The saturation field of the Hubbard model on the dimerized chain

Spin-½ electrons move on an infinite one-dimensional lattice with sites A and B in each cell. Each cell's bonds, with the far end's cell offset in brackets, are of two types:
  α (strong): A–B, with t = 1
  β (weak): B–A(1), with t = 0.3
Each site has two bonds.

  H = −Σ_bonds t T_ij + Σ_sites U d_i,

with T_ij = Σ_σ (c†_iσ c_jσ + h.c.), n_i = n_i↑ + n_i↓ and d_i = n_i↑ n_i↓. Here U = 16. There is n = 1 electron per site. A field adds −ω times the total Sᶻ. What is the least ω = ω_c at which the state with all spins up is a ground state?

Bounds are rounded outwards (lower ones down, upper ones up), and Lanczos's values of Δ up. Percentages come from the printed bounds.

A lower bound on ω_c. The polarized state cannot hop, and is an eigenstate of H with energy 0 per site. If one flipped spin changes H by Δ, a dilute gas of them wins for ω < −Δ. Apply S⁻_A − S⁻_B, summed over the cells R with phase exp(ikR) at k = 0. Lanczos's recursion from this state has the diagonal elements 0, 16, 16, 16, 16 and squared couplings 4.36, 72/109, 10081/2725, 3924/10081. Two vectors give Δ = 8 − √(64 + 4.36) ≤ −0.2680, and further ones −0.2686, −0.2686 and −0.2686.
A larger basis has every configuration, up to translation, that H reaches in a few steps from a flip within one site. With 50 of them, the lowest Δ is about −0.269 at k = 0, −0.267 at π/6, −0.263 at π/3, −0.258 at π/2, −0.252 at 2π/3, −0.248 at 5π/6 and −0.246 at π. At k = 0 the proved bounds are:
steps | configurations | ω_c is at least
1 | 6 | 0.2680
2 | 10 | 0.2686
Going on to 50 configurations adds nothing at this precision.
The flip can also fall apart. A hole at k = 0 changes H by at most −1.3000, and a distant down electron at k = 0 by at most 14.7000, which together prove nothing.

An upper bound. Spread the terms of one cell of H − ωSᶻ − μ Σ n_i over equivalent places in a cluster operator h, or in several (I, II, …). The whole is then a positive sum of symmetric copies of these, so if all spins up is lowest in each, it is an exact ground state. The table has the least ω for which this was proved, with each type of term's total shared equally and with the shares optimized. In equal sharing, each of several clusters counts once for every symmetric copy that it has per cell. All sites are equivalent. Sites are named by position, so B1 is site B of cell 1.
row | sites | bonds | equal weights | optimized | excess over 0.2686 | seconds
(a) | A0 B0; B0 A1 | 1α; 1β | 0.945 | 0.412 | 53% | <0.1
(b) | A0 B0 A1 | 1α 1β | 0.558 | 0.275 | 2.4% | 0.2
(c) | A0 B0 A1 B1 | 2α 1β | 0.299 | 0.270 | 0.52% | 0.2
(d) | A0 B0 A1 B1 A2 | 2α 2β | 0.406 | 0.269 | 0.15% | 0.5
(e) | A0 B0 A1 B1 A2 B2 | 3α 2β | 0.286 | 0.269 | 0.15% | 1
(f) | A0 B0 A1 B1 A2 B2 A3 | 3α 3β | 0.359 | 0.269 | 0.15% | 5

Row (a), with sites numbered from 1 as listed, has bonds α 12 in I and β 12 in II. At ω = 0.42 and μ = 1.689, take
  h on I = −T_12 + 24.613(d_1 + d_2)/2 − 1.849(n_1 + n_2)/2 − 0.642(Sᶻ_1 + Sᶻ_2)/2.
  h on II = −0.3 T_12 + 7.387(d_1 + d_2)/2 − 1.529(n_1 + n_2)/2 − 0.198(Sᶻ_1 + Sᶻ_2)/2.
All spins up has −2.17 and −1.628. With Sᶻ lower by ½, 1, 3/2, … the lowest levels exceed that by about 0.09, 0.004, 0.41, 0.64 on I; 0.51, 0.004, 0.61, 0.20 on II. So ω_c ≤ 0.42. The table's 0.412 has a separate certificate, not shown, with less rounded coefficients.

Row (b) has bonds α 12, β 23. At ω = 0.28 and μ = 7.992, take
  h = −T_12 − 0.3 T_23 + 3.497 d_1 + 28.517 d_2 − 0.014 d_3 − 1.744 n_1 − 14.247 n_2 + 0.007 n_3 − 0.251 Sᶻ_1 − 0.278 Sᶻ_2 − 0.031 Sᶻ_3.
All spins up has −16.264. The levels exceed that by about 0.002, 0.004, 0.02, 0.04, 0.53, 0.56. So ω_c ≤ 0.28. The table's 0.275 has a separate certificate.

Rows (d), (e) and (f) tie for best, and equal weights reach only 0.286. Result: 0.2686 ≤ ω_c ≤ 0.269. So no larger complex can lie more than 0.0004 per flip below the best of the trial states. The upper bound comes from row (d), by a separate certificate that is not shown.